Quantum bond vibrations in m-xylylene, C₈H₈

In a Su–Schrieffer–Heeger model without Coulomb terms, 8 π electrons in all, each of spin ½, move on 8 carbon atoms, bonded along 1–2–3–4–5, 2–8–7–6–4. The one-electron matrix h has −t on each of the 8 bonds, and each t is the coordinate of its own untruncated oscillator, with the potential (t − 1)²/κ and the quantum ω. In units of an unstrained bond's hopping, κ = 1 and ω = 0.05. Enclose the ground energy E, counted from the free oscillators' zero-point energy.

Bounds are rounded outwards (lower ones down, upper ones up), and both terms of a bond's energy are rounded so as to lower it. The tables' gaps come from the printed numbers.

At t = 1, det(x + h) = x²(x² − 2)(x⁴ − 6x² + 6). The occupied Hückel levels are −2.175, −1.414, −1.126, 0, which before rounding give −9.431. A Lewis structure that doubles 2–8, 4–5, 6–7, at t = 2, gives E ≤ −3·3 = −9.

At any geometry the electrons' energy is at least −tr|X|, with X = h − μ, and tr|X| ≤ tr(A + XA⁻¹X)/2 for every matrix A > 0. That is quadratic in the t's, so H lies above a set of softened harmonic oscillators. For μ = 0 and a diagonal A, each atom adds −A/2. A bond gains −ct², with c the mean of 1/A on its two atoms, and its ground energy is −c/(1 − κc) + (ω/2)(√(1 − κc) − 1).
A = 2.4, as in McClelland's bound, gives E ≥ −8·1.2 − 8(0.7143 + 0.006) = −15.3624. Better, take A = 1.8 on the two atoms with one bond, 2.4 on the four atoms with two bonds and 2.9 on the two atoms with three bonds:
two bonds of type 1–3: c = 235/522, 1 − κc = 287/522, energy −0.8189 − 0.0065
two bonds of type 2–2: c = 5/12, 1 − κc = 7/12, energy −0.7143 − 0.006
four bonds of type 2–3: c = 265/696, 1 − κc = 431/696, energy −0.6149 − 0.0054
So E ≥ −(2·1.8 + 4·2.4 + 2·2.9)/2 − 2·0.8254 − 2·0.7203 − 4·0.6203 = −15.0726.

From above, relaxing the bonds to t = 1 + κp, with p the bond order, moves the levels to −3.42, −2.22, −1.91, 0, at an elastic cost of 2.836. From the unrounded levels, that determinant gives E ≤ −12.256, and mixing in states with one phonon and one electron–hole pair gives E ≤ −12.276 (20 ms). The unrounded levels' HOMO–LUMO gap stays at 0. The tables give upper minus lower bound relative to the upper bound's gain over Hückel, here 2.845. The choice A = |X|, with μ at the Fermi level, makes the inequality exact at one geometry. The first two rows are worked above, and the last bound is a separate certificate with a full matrix A.
A | E ≥ | gap
a number | −15.3624 | 108%
by number of bonds | −15.0726 | 98%
|X| with every t ≈ 1.59 | no bound: A is singular | undefined
|X| at the relaxed geometry | no bound: A is singular | undefined
optimized (0.3 s) | −12.913 | 22%

The optimized A leaves frequencies of 0.02, 0.10, 0.33, 0.57, 0.58, 0.75, 0.79, 0.80 times ω. Against the determinant it loses 0.657, 85% of that in the potential's minimum and 15% in zero-point energy, while the phonon admixture gains 0.020. Uncertified:
bonds | relaxed t | mean t in the lower bound
1–2 | 1.67 | 1.64
2–3, 3–4 | 1.54 | 1.53
2–8, 4–6 | 1.47 | 1.47
4–5 | 1.67 | 1.65
6–7, 7–8 | 1.68 | 1.67

one change | range of relaxed t | E ≥, relaxed A | E ≥, optimized A | E ≤ | gap
ω = 0.03 | as above | singular | −12.877 | −12.268 | 21%
ω = 0.3 | as above | singular | −13.388 | −12.366 | 35%
ω = 0.5 | as above | singular | −13.722 | −12.426 | 43%
ω = 1 | as above | singular | −14.444 | −12.545 | 61%
κ = 0.1 | 1.05 to 1.07 | singular | −9.816 | −9.715 | 36%
κ = 0.2 | 1.10 to 1.14 | singular | −10.158 | −10.000 | 28%
κ = 0.3 | 1.15 to 1.20 | singular | −10.497 | −10.284 | 25%
κ = 1.2 | 1.55 to 1.82 | singular | −13.618 | −12.847 | 23%
κ = 1.5 | 1.68 to 2.03 | singular | −14.690 | −13.703 | 23%